Casimir bounds for Mn₉ as a 9-site fragment of the honeycomb lattice

Sites 1, 6, 9 are Mn²⁺ (s = 5/2); sites 2, 3, 4, 5, 7, 8 are Mn³⁺ (s = 2). H = Σ J Sᵢ·Sⱼ over 9 bonds (model values, cm⁻¹):
J = 6 on 2–3, 2–4, 3–5, 4–7, 5–8, 7–8
J = 4 on 1–2, 5–6, 7–9
Bound E₀, the lowest of its 3,375,000 energies, by splitting H into solvable pieces.

Bounds, including those in the coupled state's steps, are rounded outwards (lower ones down, upper ones up). Gaps, the slack and its shares come from the printed numbers.

If H is a sum of pieces, E₀ is at least the sum of their lowest eigenvalues. S(A) sums the spins on the sites A, so S(A)² = Σ s(s+1) + 2Σ Sᵢ·Sⱼ. Two such spins of sizes a and b, coupled to c (written a ⊗ b → c), have S(A)·S(B) = [c(c+1) − a(a+1) − b(b+1)]/2. Images are under the 6 symmetries generated by (3 4)(5 7)(6 9) and (1 6)(2 5)(4 8).

Minimizing each bond, E₀ ≥ −3×4×2×(5/2 + 1) − 6×6×2×(2 + 1) = −300. That would need S₂·S(1,3,4) = −7 − 2×6 = −19, below its minimum −15.

A star is a site with some of its neighbours. A linear program shares the couplings among stars:
  4 S₂·S(1,3,4) ≥ −4×2×(13/2 + 1) = −60; likewise S₅·S(3,6,8) and S₇·S(4,8,9)
  2 S₂·S(3,4) ≥ −2×2×(4 + 1) = −20; likewise S₅·S(3,8) and S₇·S(4,8)
Pairs in several pieces get their full J: 4 + 2 = 6 on 2–3 (and pairs equivalent by symmetry). So E₀ ≥ −3×60 − 3×20 = −240.

Any state's mean energy bounds E₀ from above. A collinear state with 2, 5, 7 down satisfies every bond and gives −6×24 − 3×20 = −204. In a coupled state Sᵢ acts as gᵢS(A) (projection theorem), with g = 1 at first. Joining A to B adds the energy K times the product S(A)·S(B), where K = Σ J gᵢgⱼ over the bonds between them:
  Align S(3,6,8) to 13/2: g = 4/13 for s = 2 and 5/13 for s = 5/2.
  Align S(4,9) to 9/2: g = 4/9 for s = 2 and 5/9 for s = 5/2.
  S(3,6,8) with S₅, 13/2 ⊗ 2 → 9/2: product (24.75 − 48.75 − 6)/2 = −15, K = 2×6×(4/13) + 4×(5/13) = 68/13, energy −1020/13; g scales by (48.75 − 15)/24.75 = 15/11 and −4/11.
  S(3,5,6,8) with S(4,9), 9/2 ⊗ 9/2 → 9: product (90 − 24.75 − 24.75)/2 = 20.25, K = 0, energy 0; g scales by 1/2 and 1/2.
  S(3,4,5,6,8,9) with S₇, 9 ⊗ 2 → 7: product (56 − 90 − 6)/2 = −20, K = 6×(2/9) + 6×(30/143) + 4×(5/18) = 4766/1287, energy < −74.06; g scales by (90 − 20)/56 = 5/4 and −1/4.
  S₁ with S(3…9), 5/2 ⊗ 7 → 19/2: product (99.75 − 8.75 − 56)/2 = 17.5, K = 0, energy 0; g scales by (8.75 + 17.5)/99.75 = 5/19 and 14/19.
  S(1,3…9) with S₂, 19/2 ⊗ 2 → 15/2: product (63.75 − 99.75 − 6)/2 = −21, K = 4×(5/19) + 6×(525/2717) + 6×(35/171) > 3.4400, energy < −72.24.
So E₀ ≤ −1020/13 − 74.06 − 72.24 < −224.76, with S = 15/2.

method | certified E₀ | relative gap to −231.61
9 bonds | ≥ −300.00 | 30%
+ 15 stars | ≥ −240.00 | 3.6%
+ mixtures of S(A)², S(B)², S(A)·S(B) (0.2 s) | ≥ −240.00 | 3.6%
SDP, ⟨O†O⟩ ≥ 0 for O linear in the spins (9 moments, <0.1 s) | ≥ −302.95 | 31%
SDP, O quadratic (138 moments, 0.1 s) | ≥ −232.03 | 0.18%
collinear | ≤ −204.00 | 12%
coupled | ≤ −224.76 | 3.0%
matrix-product state (80 multiplets kept, S = 15/2, 2 s) | ≤ −231.61 | 0

Uncertified ⟨Sᵢ·Sⱼ⟩, averaged over images, in the matrix-product state (coupled state in brackets): −5.60 (−5.62) on 1–2, −4.57 (−4.37) on 2–3. The last split's slack, −231.61 + 240 = 8.39, divides among its pieces by how far their means in that state (from unrounded correlations) exceed their minima:
piece | mean | minimum | share with images
2 S₂·S(3,4) | −18.26 | −20 | 62%
4 S₂·S(1,3,4) | −58.94 | −60 | 38%